Interstitial ordering on the simple cubic lattice, with V₁, V₃ and W

The infinite simple cubic lattice consists of the integer points (x, y, z), with metric R² = x² + y² + z². Each site has an occupation n = 0 or 1, and H = Σ V nᵢnⱼ + Σ W nᵢnⱼnₖ, counting each pair once, with couplings labelled by symmetry class. The particles model guest atoms in the large cages of a perovskite framework, ignoring any lower symmetry of the host. W acts on every image of the straight row (0,0,0), (1,0,0), (2,0,0) (3 per site).

class | R² | example | pairs per site
1 | 1 | (0,0,0) to (1,0,0) | 3
3 | 3 | (0,0,0) to (1,1,1) | 4

Bound the least energy per site E₀ at each filling θ from 0 to 1, for (V₁, V₃, W) = (6, −4, 1), (6, 3, 1), (10, 2, −1), (6, −3, 2) and (−4, 3, 2).

With spatial averages θ = ⟨n⟩, P = ⟨nᵢnⱼ⟩ and T = ⟨nᵢnⱼnₖ⟩, the energy per site is E = 3V₁P₁ + 4V₃P₃ + 3WT. An inequality that holds in every state of a small cluster can be averaged over all the cluster's symmetry images. That makes it a linear constraint on these moments in any configuration, periodic or not. Below, a, b, c, … are the values on a cluster's sites, in order, and brackets give the classes of their pairs. Coexisting domains of two structures attain the chord between their points (θ, E). Kanamori's method proves a chord to be E₀ by writing E minus the chord as a sum of nonnegative terms.

For (6, −4, 1), E = 18P₁ − 16P₃ + 3T. A search of periodic cells suggests these structures, with moments (θ, P₁, P₃, T):
I: the empty lattice; (0, 0, 0, 0); E = 0
II: particles only at (0,0,0), with periods (1,1,1), (1,−1,1), (−1,1,1) (4-site cell); (1/4, 0, 1/4, 0); E = −4
III: particles only where y + z ≡ 0 mod 2 (2-site cell); (1/2, 1/6, 1/2, 1/6); E = −9/2
IV: vacancies only at (0,0,0), with periods (1,1,1), (1,−1,1), (−1,1,1) (4-site cell); (3/4, 1/2, 3/4, 1/2); E = −3/2
V: the full lattice; (1, 1, 1, 1); E = 5

On the pair a (0,0,0), b (1,1,1) [in class 3], L₁ = ⟨a(1−b)⟩ = θ − P₃ ≥ 0.
Chord I–II is exact, as E + 16θ = 16L₁ + 18P₁ + 3T ≥ 0.
On the 4-site cluster a (−1,0,0), b (0,0,0), c (1,0,0), d (0,1,1) [ab, bc in class 1; ad, cd in 3; abc in T], ⟨2ac(1−d) + a(1−b)(1−c) + 2d(1−a)(1−c) + c(1−a)(1−b)⟩ = 4θ − 2P₁ − 4P₃ + 2T, so L₂ = 2θ − P₁ − 2P₃ + T ≥ 0.
On a (0,0,0), b (1,0,0), c (0,1,0), d (0,0,1), e (1,1,1) [ab, ac, ad in 1; bc, bd, be, cd, ce, de in a further class 2, with R² = 2; ae in 3], the integer N = 2a+b+c+d−e has ⟨N⟩ = 4θ and ⟨N²⟩ = 8θ + 12P₁ − 4P₃, so (N−1)(N−2) ≥ 0 gives L₃ = 1 − 2θ + 6P₁ − 2P₃ ≥ 0.
Chord II–III is exact, as E − (−2θ − 7/2) = 3L₁ + 3L₂ + (7/2)L₃ ≥ 0.
On the sites of L₃, N = 2a+b+c+d−e has ⟨N⟩ = 4θ and ⟨N²⟩ = 8θ + 12P₁ − 4P₃, so (N−2)(N−3) ≥ 0 gives L₄ = 3 − 6θ + 6P₁ − 2P₃ ≥ 0.
Chord III–IV is exact, as E − (12θ − 21/2) = 3L₁ + 3L₂ + (7/2)L₄ ≥ 0.
On (0,0,0), (1,0,0) [in class 1], L₅ = ⟨(1−a)(1−b)⟩ = 1 − 2θ + P₁ ≥ 0.
Chord IV–V is exact, as E − (26θ − 21) = 10L₁ + 3L₂ + 21L₅ ≥ 0.

So at chemical potential μ the ground state has θ = 1/4 for −16 < μ < −2, θ = 1/2 for −2 < μ < 12 and θ = 3/4 for 12 < μ < 26. A linear program at fixed θ also bounds E₀, starting from the range that the one-site moment leaves each term alone (Fréchet's inequalities). The table gives its bound at the θ of II, III and IV as larger clusters are admitted, and the worst gap there, relative to the 43/8 by which III beats a random arrangement with the same θ, which has E = 7/8.

θ | 1/4 | 1/2 | 3/4 | gap
each term alone (Fréchet) | −4 | −8 | −9/4 | 65%
plus L on ≤ 4 sites | −4 | −8 | −3/2 | 65%
plus L on ≤ 5 sites | −4 | −9/2 | −3/2 | 0

For (6, 3, 1), E = 18P₁ + 12P₃ + 3T. The candidates are:
I: θ = 0, E = 0
VI: particles only where x + y + z ≡ 0 mod 2 (2-site cell); (1/2, 0, 0, 0); E = 0
VII: vacancies only where x + y − z ≡ 0 mod 4 (4-site cell); (3/4, 1/2, 1/2, 1/4); E = 63/4
V: θ = 1, E = 33

Chord I–VI is exact, as E = 18P₁ + 12P₃ + 3T ≥ 0.
On the sites of L₁, L₆ = ⟨(1−a)(1−b)⟩ = 1 − 2θ + P₃ ≥ 0.
On a (−1,0,0), b (0,0,0), c (1,0,0), d (0,−1,1), e (0,1,1), add these lines, whose means follow the arrows:
  −(a + c) − 2(d + e) → −6θ
  −(ab + bc) → −2P₁
  ad + ae + cd + ce → 4P₃
  de − ac → 0, in a further class 4, with R² = 4
  2abc → 2T
Over 2⁵ states the least sum is −3, so L₇ = 3 − 6θ − 2P₁ + 4P₃ + 2T ≥ 0.
Chord VI–VII is exact, as E − (63θ − 63/2) = 21L₅ + 6L₆ + (3/2)L₇ ≥ 0.
On (0,0,0), (1,0,0), (2,0,0) [ab, bc in class 1; abc in T], L₈ = ⟨b(1−a)(1−c)⟩ = θ − 2P₁ + T ≥ 0.
Chord VII–V is exact, as E − (69θ − 36) = 24L₅ + 12L₆ + 3L₈ ≥ 0.
So θ = 1/2 for 0 < μ < 63 and θ = 3/4 for 63 < μ < 69.

For (10, 2, −1), E = 30P₁ + 8P₃ − 3T. The candidates are:
I: θ = 0, E = 0
VI: θ = 1/2, E = 0
V: θ = 1, E = 35

On the sites of L₈, ⟨ab(1−c) + bc(1−a)⟩ = 2P₁ − 2T, so L₉ = P₁ − T ≥ 0.
Chord I–VI is exact, as E = 3L₉ + 27P₁ + 8P₃ ≥ 0.
Chord VI–V is exact, as E − (70θ − 35) = 27L₅ + 8L₆ + 3L₉ ≥ 0.
So θ = 1/2 for 0 < μ < 70. At θ = 1/2 the linear program's bound, with Fréchet's inequalities always kept, drops from 0 to −3/2 without L₉. No other single L matters there.

For (6, −3, 2), E = 18P₁ − 12P₃ + 6T. The candidates are:
I: θ = 0, E = 0
II: θ = 1/4, E = −3
III: θ = 1/2, E = −2
VIII: vacancies only where x + y − z ≡ 0 mod 3 (3-site cell); (2/3, 1/3, 5/12, 0); E = 1
IV: θ = 3/4, E = 3
V: θ = 1, E = 12

Chord I–II is exact, as E + 12θ = 12L₁ + 18P₁ + 6T ≥ 0.
On a (0,0,−1), b (1,0,−1), c (0,−1,0), d (1,−1,0), e (0,0,0), f (1,0,0), g (0,1,0), k (1,1,0), l (0,0,1), m (1,0,1), add:
  a + b + c + d + g + k + l + m − 8(e + f) → −8θ
  8ef + 4(ab + cd + gk + lm) + ae + bf + ce + df + eg + el + fk + fm → 32P₁
  −3(ad + ak + bc + bg + cm + dl + gm + kl) → −24P₃
  af + be + cf + de + ek + em + fg + fl − (ac + ag + bd + bk + cl + dm + gl + km) → 0, in class 2
  4(ael + bfm + ceg + dfk) → 16T
Over 2¹⁰ states the least sum is −8, so L₁₀ = 1 − θ + 4P₁ − 3P₃ + 2T ≥ 0.
Chord II–III is exact, as E − (4θ − 4) = L₁ + L₃ + 3L₁₀ ≥ 0.
On a (0,0,−1), b (0,0,0), c (1,0,0), d (−1,1,0), e (0,1,0), f (1,1,0), g (0,0,1), add:
  2d + a + g − 4(b + c + e) → −8θ
  2(bc + be + cf) + ab + bg → 8P₁
  −2(ad + af + dg + fg) → −8P₃
  2ce − 2bd → 0, in class 2
  2(abg + def) → 4T
Over 2⁷ states the least sum is −6, so L₁₁ = 3 − 4θ + 4P₁ − 4P₃ + 2T ≥ 0.
On a (0,0,−1), b (−1,0,0), c (0,0,0), d (1,0,0), e (−1,1,0), f (0,1,0), g (1,1,0), k (0,0,1), add:
  −(b + d) − 2c − 3f → −7θ
  ac + be + cf + ck + dg + ef + fg → 7P₁
  −(ae + ag + ek + gk) → −4P₃
  bf + df − (ce + cg) → 0, in class 2
  eg − bd → 0, in class 4
  ack + bcd → 2T
Over 2⁸ states the least sum is −4, so L₁₂ = 4 − 7θ + 7P₁ − 4P₃ + 2T ≥ 0.
Chord III–VIII is exact, as E − (18θ − 11) = L₁₁ + 2L₁₂ ≥ 0.
Chord VIII–IV is exact, as E − (24θ − 15) = 6L₅ + 3L₁₁ ≥ 0.
Chord IV–V is exact, as E − (36θ − 24) = 6L₂ + 24L₅ ≥ 0.
So θ = 1/4 for −12 < μ < 4, θ = 1/2 for 4 < μ < 18, θ = 2/3 for 18 < μ < 24 and θ = 3/4 for 24 < μ < 36.

For (−4, 3, 2), E = −12P₁ + 12P₃ + 6T. The candidates are:
I: θ = 0, E = 0
IX: particles only at (0,0,0), (2,0,0), (0,2,0), (2,2,0), (0,0,2), (2,0,2), (0,2,2), (2,2,2), with periods (3,0,0), (0,3,0), (0,0,3) (27-site cell); (8/27, 4/27, 1/27, 0); E = −4/3
X: particles only where z ≡ 0 mod 2 (2-site cell); (1/2, 1/3, 0, 1/3); E = −2
XI: vacancies only where z ≡ 0 mod 3 (3-site cell); (2/3, 5/9, 1/3, 4/9); E = 0
V: θ = 1, E = 6

On a (1,0,−1), b (0,1,−1), c (0,−1,0), d (−1,0,0), e (0,0,0), f (1,0,0), g (0,1,0), k (1,0,1), l (0,1,1), add:
  e + f + g → 3θ
  −(af + bg + ce + de + ef + eg + fk + gl) → −8P₁
  ac + ag + bd + bf + ck + dl + fl + gk → 8P₃
  cd − fg → 0, in class 2
  afk + bgl + ceg + def → 4T
Over 2⁹ states the least sum is 0, so L₁₃ = 3θ − 8P₁ + 8P₃ + 4T ≥ 0.
Chord I–IX is exact, as E + (9/2)θ = (3/2)L₁₃ ≥ 0.
On a (1,0,−1), b (0,−1,0), c (0,0,0), d (1,0,0), e (0,1,0), f (1,0,1), add:
  c + d → 2θ
  −(ad + bc + cd + ce + df) → −5P₁
  ab + ae + bf + ef → 4P₃
  adf + bce → 2T
Over 2⁶ states the least sum is 0, so L₁₄ = 2θ − 5P₁ + 4P₃ + 2T ≥ 0.
On a (0,0,−1), b (1,0,−1), c (0,−1,0), d (1,−1,0), e (2,−1,0), f (0,0,0), g (1,0,0), k (2,0,0), l (0,1,0), m (1,1,0), o (2,1,0), p (0,0,1), r (1,0,1), s (2,0,1), add:
  5g + 2(d + f + k + m) + r → 14θ
  −(af + cf + fl + fp + pr + rs) − 2(cd + de + ek + fg + ko + lm + mo) − 3(dg + gk + gm) − 4(bg + gr) → −37P₁
  4(be + bo + er + or) + 3(bc + bl + cr + lr) + 2(dp + mp) + ad + am + ds + ms → 36P₃
  dk + km − (dr + mr) → 0, in class 2
  4bgr + 2(cde + dgm + eko + lmo) + afp + cfl + fgk + prs → 16T
Over 2¹⁴ states the least sum is 0, so L₁₅ = 14θ − 37P₁ + 36P₃ + 16T ≥ 0.
On a (−1,0,−1), b (0,0,−1), c (1,0,−1), d (2,0,−1), e (−1,−1,0), f (0,−1,0), g (1,−1,0), k (2,−1,0), l (0,0,0), m (1,0,0), o (−1,1,0), p (0,1,0), r (1,1,0), s (2,1,0), t (−1,0,1), u (0,0,1), v (1,0,1), w (2,0,1), add:
  2(l + m) → 4θ
  −(ab + bc + cd + ef + fg + gk + op + pr + rs + tu + uv + vw) − 2(bl + cm + fl + gm + lp + lu + mr + mv) → −28P₁
  2(bg + br + cf + cp + fv + gu + pv + ru) + af + ap + be + bo + ck + cs + dg + dr + eu + ft + gw + kv + ou + pt + rw + sv → 32P₃
  2(blu + cmv + flp + gmr) + abc + bcd + efg + fgk + opr + prs + tuv + uvw → 16T
Over 2¹⁸ states the least sum is −2, so L₁₆ = 1 + 2θ − 14P₁ + 16P₃ + 8T ≥ 0.
On a (0,−1,−1), b (−1,0,−1), c (0,0,−1), d (1,0,−1), e (0,1,−1), f (−1,−1,0), g (0,−1,0), k (1,−1,0), l (−1,0,0), m (0,0,0), o (1,0,0), p (−1,1,0), r (0,1,0), s (1,1,0), t (0,−1,1), u (−1,0,1), v (0,0,1), w (1,0,1), β (0,1,1), add:
  13(c + g + l + o + r + v) + 12m − 6(a + b + d + e + f + k + p + s + t + u + w + β) → 18θ
  −8(ac + ag + bc + bl + cd + ce + do + er + fg + fl + gk + gt + ko + lp + lu + os + ow + pr + rs + rβ + tv + uv + vw + vβ) − 11(cm + gm + lm + mo + mr + mv) → −258P₁
  11(al + ao + bg + br + cf + ck + cp + cs + dg + dr + el + eo + fv + gu + gw + kv + lt + lβ + ot + oβ + pv + ru + rw + sv) → 264P₃
  3(ab + ad + af + ak + be + bf + bp + de + dk + ds + ep + es + ft + fu + kt + kw + pu + pβ + sw + sβ + tu + tw + uβ + wβ) − 6(cg + cl + co + cr + gl + go + gv + lr + lv + or + ov + rv) → 0, in class 2
  12(cmv + gmr + lmo) + 11(ace + agt + bcd + blu + dow + erβ + fgk + flp + kos + prs + tvβ + uvw) → 168T
Over 2¹⁹ states the least sum is −24, so L₁₇ = 4 + 3θ − 43P₁ + 44P₃ + 28T ≥ 0.
Chord IX–X is not proved: E − (−(36/11)θ − 43/110) = (13/55)L₁₄ + (9/55)L₁₅ + (19/110)L₁₆ + (3/55)L₁₇ ≥ 0 falls 3/110 short, at moments (2/5, 7/30, 1/40, 2/15) for which no structure was found.
On a (1,0,−1), b (0,−1,0), c (1,−1,0), d (2,−1,0), e (0,0,0), f (1,0,0), g (2,0,0), k (0,1,0), l (1,1,0), m (2,1,0), o (0,0,1), p (1,0,1), r (2,0,1), add:
  e + g − (b + c + d + k + l + m + o + r) − 2p − 4a → −12θ
  −(bc + be + cd + dg + ek + eo + gm + gr + kl + lm) − 2fp → −12P₁
  ab + ad + ak + am + bp + co + cr + dp + kp + lo + lr + mp → 12P₃
  2afp + bcd + bek + dgm + klm → 6T
Over 2¹³ states the least sum is −8, so L₁₈ = 4 − 6θ − 6P₁ + 6P₃ + 3T ≥ 0.
Chord X–XI is exact, as E − (12θ − 8) = 2L₁₈ ≥ 0.
Chord XI–V is exact, as E − (18θ − 12) = 12L₆ + 6L₈ ≥ 0.
So θ = 2/3 for 12 < μ < 18. This leaves out the structures next to an unproved chord.

The searches whose results were kept took 6 s.